The order of the low levels of Li₃⁷⁺ (line, R = 0.8 bohr)

Two electrons move in the continuum around fixed nuclei: Li(1), Li(2) and Li(3) lie on a line in that order, with spacing R, where R = 0.8. In atomic units Ĥ = h₁ + h₂ + 1/r₁₂, with h = −∇²/2 − 3/r_Li(1) − 3/r_Li(2) − 3/r_Li(3). Energies omit the nuclear repulsion, 2·9/0.8 + 9/1.6 = 28.125. The point group is D∞h, of whose rotations about the z axis only multiples of 45° are used to sort the states. Levels are numbered 1¹Σg⁺, 2¹Σg⁺, … in each sector. How much of their order can be proved?

Bounds are rounded outwards (lower ones down, upper ones up). Gaps come from the printed numbers.

The states of h below −1.82 are counted by the eigenvalues above 1 of its Birman–Schwinger kernel. Expanding that in 1950 Sturmians, with a bound on the rest, shows that eigenvalue number 32 is at most 0.968, so there are only 31: 6×σg + 5×σu + 4×πu + 2×πg + 2×δg + δu + φu. Gaussian orbitals |i⟩ approximate those, and 2×πu + 2×σg + πg + 2×σu + δg more allow for correlation. Bounds on their residuals prove h ≥ Σ eᵢ|i⟩⟨i| − 1.82(1 − P), where P projects on all 43. These are the main ones used below, with their radius about the centre of charge, their mean inverse distance from each kind of centre (which shows where they sit) and their e:

orbital | √⟨r²⟩ | ⟨1/r_Li(1)⟩ | ⟨1/r_Li(2)⟩ | e
1σg | 0.586 | 1.46 | 2.83 | −12.307
1σu | 0.880 | 1.99 | 1.33 | −9.880
2σg | 0.934 | 1.78 | 1.92 | −7.748
1πu | 1.00 | 0.96 | 1.27 | −6.157
3σg | 1.4 | 0.84 | 0.97 | −4.839
1πg | 1.4 | 0.90 | 0.87 | −4.373
2σu | 1.8 | 0.81 | 0.76 | −4.073
1δg | 1.6 | 0.66 | 0.76 | −3.621
4σg | 2.0 | 0.70 | 0.79 | −3.389

Without repulsion a configuration has its bare energy, the sum of its e. A state with an electron outside P is only known to lie above −12.307 − 1.82 = −14.127, a ceiling on every bound from these orbitals. Bazley's projection restores part of the repulsion: by Cauchy–Schwarz, 1/r₁₂ is at least the operator that is (Q r₁₂ Q)⁻¹ on a set Q of configurations and 0 elsewhere, so that replacement lowers every level. Here Q holds all 1849 products, and the true Ĥ in the same space gives upper bounds (47 s). Each gap is relative to the level's distance below the one-electron ion at −12.304.

level | leading configuration (uncertified) | its bare energy | lower | upper | gap
1¹Σg⁺ | (1σg)² 97% | −12.307 − 12.307 = −24.614 | −23.024 | −22.929 | 0.89%
1³Σu⁺ | 1σg 1σu over 99% | −12.307 − 9.880 = −22.187 | −21.230 | −21.214 | 0.18%
1¹Σu⁺ | 1σg 1σu 98% | −12.307 − 9.880 = −22.187 | −20.692 | −20.607 | 1.0%
1³Σg⁺ | 1σg 2σg over 99% | −12.307 − 7.748 = −20.055 | −19.003 | −18.976 | 0.40%
2¹Σg⁺ | (1σu)² 48% | −9.880 − 9.880 = −19.760 | −18.906 | −18.833 | 1.1%
3¹Σg⁺ | 1σg 2σg 49% | −12.307 − 7.748 = −20.055 | −18.157 | −17.992 | 2.9%
1³Πu | 1σg 1πu 99% | −12.307 − 6.157 = −18.464 | −17.485 | −17.466 | 0.37%
1¹Πu | 1σg 1πu 97% | −12.307 − 6.157 = −18.464 | −17.319 | −17.269 | 1.0%
2³Σu⁺ | 1σu 2σg 99% | −9.880 − 7.748 = −17.628 | −16.790 | −16.767 | 0.52%
2³Σg⁺ | 1σg 3σg 98% | −12.307 − 4.839 = −17.146 | −16.369 | −16.351 | 0.44%
4¹Σg⁺ | 1σg 3σg 97% | −12.307 − 4.839 = −17.146 | −16.314 | −16.273 | 1.0%
2¹Σu⁺ | 1σu 2σg 94% | −9.880 − 7.748 = −17.628 | −16.108 | −15.942 | 4.6%
1³Πg | 1σg 1πg 97% | −12.307 − 4.373 = −16.680 | −15.896 | −15.873 | 0.64%
1¹Πg | 1σg 1πg 93% | −12.307 − 4.373 = −16.680 | −15.895 | −15.869 | 0.73%
3³Σu⁺ | 1σg 2σu 98% | −12.307 − 4.073 = −16.380 | −15.728 | −15.714 | 0.41%
3¹Σu⁺ | 1σg 2σu 94% | −12.307 − 4.073 = −16.380 | −15.675 | −15.641 | 1.0%
1³Δg | 1σg 1δg 98% | −12.307 − 3.621 = −15.928 | −15.248 | −15.227 | 0.72%
1¹Δg | 1σg 1δg 97% | −12.307 − 3.621 = −15.928 | −15.242 | −15.217 | 0.86%
2³Πg | 1σu 1πu 98% | −9.880 − 6.157 = −16.037 | −15.141 | −15.125 | 0.57%
3³Σg⁺ | 1σg 4σg 97% | −12.307 − 3.389 = −15.696 | −15.112 | −15.091 | 0.75%
2¹Πg | 1σu 1πu 91% | −9.880 − 6.157 = −16.037 | −15.069 | −15.024 | 1.7%
5¹Σg⁺ | 1σg 4σg 94% | −12.307 − 3.389 = −15.696 | −15.068 | −15.019 | 1.8%

The same calculation puts every other level at −14.986 or above, so exactly 8·1 + 4·2 + 6·3 + 4·6 = 58 states lie lower, counting each level's spin and spatial degeneracy. The proved order is 1¹Σg⁺ < 1³Σu⁺ < 1¹Σu⁺ < 1³Σg⁺ < 2¹Σg⁺ < 3¹Σg⁺ < 1³Πu < 1¹Πu < 2³Σu⁺ < 2³Σg⁺ < 4¹Σg⁺ < 2¹Σu⁺ < {1³Πg, 1¹Πg} < 3³Σu⁺ < 3¹Σu⁺ < {1³Δg, 1¹Δg} < 2³Πg < 3³Σg⁺ < {2¹Πg, 5¹Σg⁺}, with overlapping enclosures in braces. Repulsion puts 4¹Σg⁺ below 2¹Σu⁺, although 1σg 3σg starts 0.482 above 1σu 2σg.

Separate Temple–Lehmann bounds with correlated Gaussians narrow 1¹Σg⁺ to [−22.9355387, −22.9355239], 1³Σu⁺ to [−21.2152448, −21.2152288], 1¹Σu⁺ to [−20.6126291, −20.6126092], 2¹Σg⁺ to [−18.838451, −18.838371] and 3¹Σg⁺ to [−18.00607, −18.00590].

Where one configuration makes up at least half of both a triplet and a singlet of the same symmetry, the best of these enclosures test Hund's rule. The means are those of the pure configuration in each spin:

configuration | levels | ⟨r₁₂⟩ | ⟨1/r₁₂⟩ | singlet − triplet | lower level
1σg 1σu | 1³Σu⁺, 1¹Σu⁺ | 1.16, 0.779 | 0.992, 1.67 | [0.6025997, 0.6026356] | triplet
1σg 1πu | 1³Πu, 1¹Πu | 1.14, 1.01 | 1.03, 1.28 | [0.147, 0.216] | triplet
1σu 2σg | 2³Σu⁺, 2¹Σu⁺ | 1.46, 0.800 | 0.856, 1.79 | [0.659, 0.848] | triplet
1σg 3σg | 2³Σg⁺, 4¹Σg⁺ | 1.41, 1.40 | 0.816, 0.919 | [0.037, 0.096] | triplet
1σg 1πg | 1³Πg, 1¹Πg | 1.39, 1.38 | 0.841, 0.902 | [−0.022, 0.027] | undecided
1σg 2σu | 3³Σu⁺, 3¹Σu⁺ | 1.74, 1.72 | 0.693, 0.789 | [0.039, 0.087] | triplet
1σg 1δg | 1³Δg, 1¹Δg | 1.59, 1.59 | 0.727, 0.746 | [−0.015, 0.031] | undecided
1σu 1πu | 2³Πg, 2¹Πg | 1.26, 1.24 | 0.925, 1.02 | [0.056, 0.117] | triplet
1σg 4σg | 3³Σg⁺, 5¹Σg⁺ | 1.98, 1.97 | 0.620, 0.701 | [0.023, 0.093] | triplet